Blume–Emery–Griffiths model on the quartz net, with J₁, J₂, K₁, h and D

The infinite quartz net has sites (1,0,0), (0,1,1), (1,1,2), repeated with periods (2,0,0), (0,2,0) and (0,0,3), with metric R² = 2x² + 2xy + 2y² + z². Each site has a spin S = 0 or ±1, and H = Σ J SᵢSⱼ + Σ K Sᵢ²Sⱼ² + Σ D Sᵢ² − Σ h Sᵢ, counting each pair once, with couplings labelled by symmetry class.

class | R² | example | pairs per site
1 | 3 | (1,0,0) to (0,1,1) | 2
2 | 6 | (1,0,0) to (1,1,2) | 2

Bound the ground-state energy per site, E₀, for (J₁, J₂, K₁, h, D) = (3, −2, 3, 3, 5), (3, 2, 3, 1, 2) and (4, 1, 2, 3, 1).

With spatial averages M = ⟨S⟩, Q = ⟨S²⟩, C = ⟨SᵢSⱼ⟩ and X = ⟨Sᵢ²Sⱼ²⟩, the energy per site is E = 2J₁C₁ + 2J₂C₂ + 2K₁X₁ − hM + DQ. An inequality that holds in every state of a small cluster can be averaged over all the cluster's symmetry images. That makes it a linear constraint on these moments in any configuration, periodic or not. Below, a, b, c, … are the values on a cluster's sites, in order, and brackets give the classes of their pairs. Each step adds a constraint that the last optimum violates, and minimizes E again. The steps were picked from a wider search, with the final certificate known.

For (3, −2, 3, 3, 5), E = −3M + 5Q + 6C₁ − 4C₂ + 6X₁. Term by term, E ≥ −13 at the moments (M, Q, C₁, C₂, X₁) = (1, 0, −1, 1, 0).
On the site a (1,0,0), the integer N = a has ⟨N⟩ = M and ⟨N²⟩ = Q, so N(N−1) ≥ 0 gives L₁ = −M + Q ≥ 0. It was −1 at the last optimum; now linear programming gives E ≥ −10 at (0, 0, −1, 1, 0).
On (1,0,0), (0,1,1) [in class 1], (a+b)(a+b−1) ≥ 0 gives L₂ = −M + Q + C₁ ≥ 0. It was −1; now E ≥ −7 at (−1, 0, −1, 1, 0).
On (1,0,0), (1,1,2) [in class 2], (a−b)(a−b−1) ≥ 0 gives L₃ = Q − C₂ ≥ 0. It was −1; now E ≥ −5 at (0, 1, −1, 1, 0).
On the sites of L₂, ab + a²b² ≥ 0 in all 3² states, so L₄ = C₁ + X₁ ≥ 0. It was −1; now E ≥ −2 at (1, 1, 0, 1, 0).
On the sites of L₂, (a+b−1)(a+b−2) ≥ 0 gives L₅ = 1 − 3M + Q + C₁ ≥ 0. It was −1; now E ≥ −1 at (2/3, 1, 0, 1, 0).
The certificate is E + 1 = 4L₃ + 5L₄ + L₅ + X₁, in which no term is negative. From above, a search of periodic cells suggests S = +1 where z ≡ 0 mod 2; otherwise S = 0 (6-site cell). Per cell SᵢSⱼ sums to 0 over 12 and 6 over 12 pairs, and the moments are (1/2, 1/2, 0, 1/2, 0), so E₀ = −1.
Relative to the ordering energy (a uniformly random configuration’s energy minus this one’s), 6 + 1 = 7, the gap went 171%, 129%, 86%, 57%, 14%, 0, and dropping one constraint reopens it to 43% (L₃), 57% (L₄) or 14% (L₅). The simpler choice of S = 0 everywhere has moments (0, 0, 0, 0, 0), so the certificate's nonzero term is L₅ = 1, and it lies 1 above the lower bound.

For (3, 2, 3, 1, 2), E = −M + 2Q + 6C₁ + 4C₂ + 6X₁. With L₁ to L₅, E ≥ −4 at (0, 0, 0, −1, 0).
On the sites of L₃, (a+b)(a+b−1) ≥ 0 gives L₆ = −M + Q + C₂ ≥ 0. It was −1; now E ≥ −3 at (−1, 0, −1, −1, 1).
On the sites of L₃, (a+b)(a+b+1) ≥ 0 gives L₇ = M + Q + C₂ ≥ 0. It was −2; now E ≥ −2 at (0, 1, −1, −1, 1).
On the right triangle a (1,0,0), b (0,1,1), c (1,1,2) [ab, bc in class 1; ac in 2], (3a+b+3c)(3a+b+3c−1) ≥ 0 gives L₈ = −7M + 19Q + 12C₁ + 18C₂ ≥ 0. It was −11, but (0, 1, −1/12, −1, 1/12) still reaches −2.
On the sites of L₂, −a² − b² + a²b² ≥ −1 in all 3² states, so L₉ = 1 − 2Q + X₁ ≥ 0. It was −11/12; now E ≥ −24/23 at (0, 12/23, −1/23, −12/23, 1/23).
On the sites of L₈, a² + c² + ab + 2ac + bc ≥ 0 in all 3³ states, so L₁₀ = Q + C₁ + C₂ ≥ 0. It was −1/23; now E ≥ −1 at (0, 1/2, 0, −1/2, 0).
The certificate is E + 1 = 5L₄ + 2L₆ + L₇ + L₉ + L₁₀. Take S = −1 where z ≡ 0 mod 4; S = +1 for 2; otherwise S = 0 (12-site cell). Per cell SᵢSⱼ sums to 0 over 24 and −12 over 24 pairs, which matches the optimum, so E₀ = −1.
Relative to the ordering energy, 4 + 1 = 5, the gap went 60%, 40%, 20%, 20%, 0.87%, 0, and dropping one constraint reopens it to 30% (L₄), 1.4% (L₆), 20% (L₉) or 0.87% (L₁₀). Dropping just L₇ costs nothing. As X₁ = L₄ + (1/2)L₆ + (1/2)L₇ − L₁₀, and X₁ ≥ 0 always, any configuration within ε of E₀ has 0 ≤ X₁ ≤ (1/2)ε.

For (4, 1, 2, 3, 1), E = −3M + Q + 8C₁ + 2C₂ + 4X₁. With L₁ to L₁₀, E ≥ −3 at (0, 1, −1, 0, 1).
On the sites of L₈, (a+b+c)(a+b+c−1) ≥ 0 gives L₁₁ = −3M + 3Q + 4C₁ + 2C₂ ≥ 0. It was −1; now E ≥ −2 at (0, 1, −1, 1/2, 1).
On the sites of L₈, a² + 2b² + c² + 2ab + 2ac + 2bc − a²b² − b²c² ≥ 0 in all 3³ states, so L₁₂ = 2Q + 2C₁ + C₂ − X₁ ≥ 0. It was −1/2; now E ≥ −5/3 at (1/6, 5/6, −2/3, 1/3, 2/3).
On a (1,1,−1), b (1,0,0), c (1,2,0), d (0,1,1), e (2,1,1), f (1,1,2), g (1,0,3), k (1,2,3), l (0,1,4), m (2,1,4), o (1,1,5), add these lines, whose means follow the arrows:
  −2(a + b + c + d + e + g + k + l + m + o) − 4f → −24M
  b² + c² + l² + m² → 4Q
  3(bd + ce + df + ef + fg + fk + gl + km) + 2(ab + ac + lo + mo) → 32C₁
  ad + ae + bf + cf + dg + ek + fl + fm + go + ko → 10C₂
  b²d² + c²e² + d²f² + e²f² + f²g² + f²k² + g²l² + k²m² → 8X₁
Over 3¹¹ states the least sum is −10, so L₁₃ = 5 − 12M + 2Q + 16C₁ + 5C₂ + 4X₁ ≥ 0. It was −5/3; now E ≥ −10/7 at (1/21, 5/7, −3/7, −1/7, 3/7).
The certificate is E + 10/7 = (22/7)L₄ + (5/7)L₉ + (3/7)L₁₁ + (3/7)L₁₂ + (1/7)L₁₃. Take S = −1 where z ≡ 0 mod 3; S = +1 for 2; otherwise S = 0 (3-site cell). Per cell SᵢSⱼ sums to −2 over 6 and −2 over 6 pairs, and the moments are (0, 2/3, −1/3, −1/3, 1/3), so −10/7 ≤ E₀ ≤ −4/3. The gap, (1/7)·(2/3) = 2/21, comes from L₁₃ = 2/3. The search did not close it.
Relative to the ordering energy, 22/9 + 4/3 = 34/9, the gap went 44%, 18%, 8.8%, 2.5%, and dropping one constraint widens it to 61% (L₄), 7.7% (L₉), 4.4% (L₁₁), 11% (L₁₂) or 8.8% (L₁₃).

The searches whose results were kept took 0.9 s.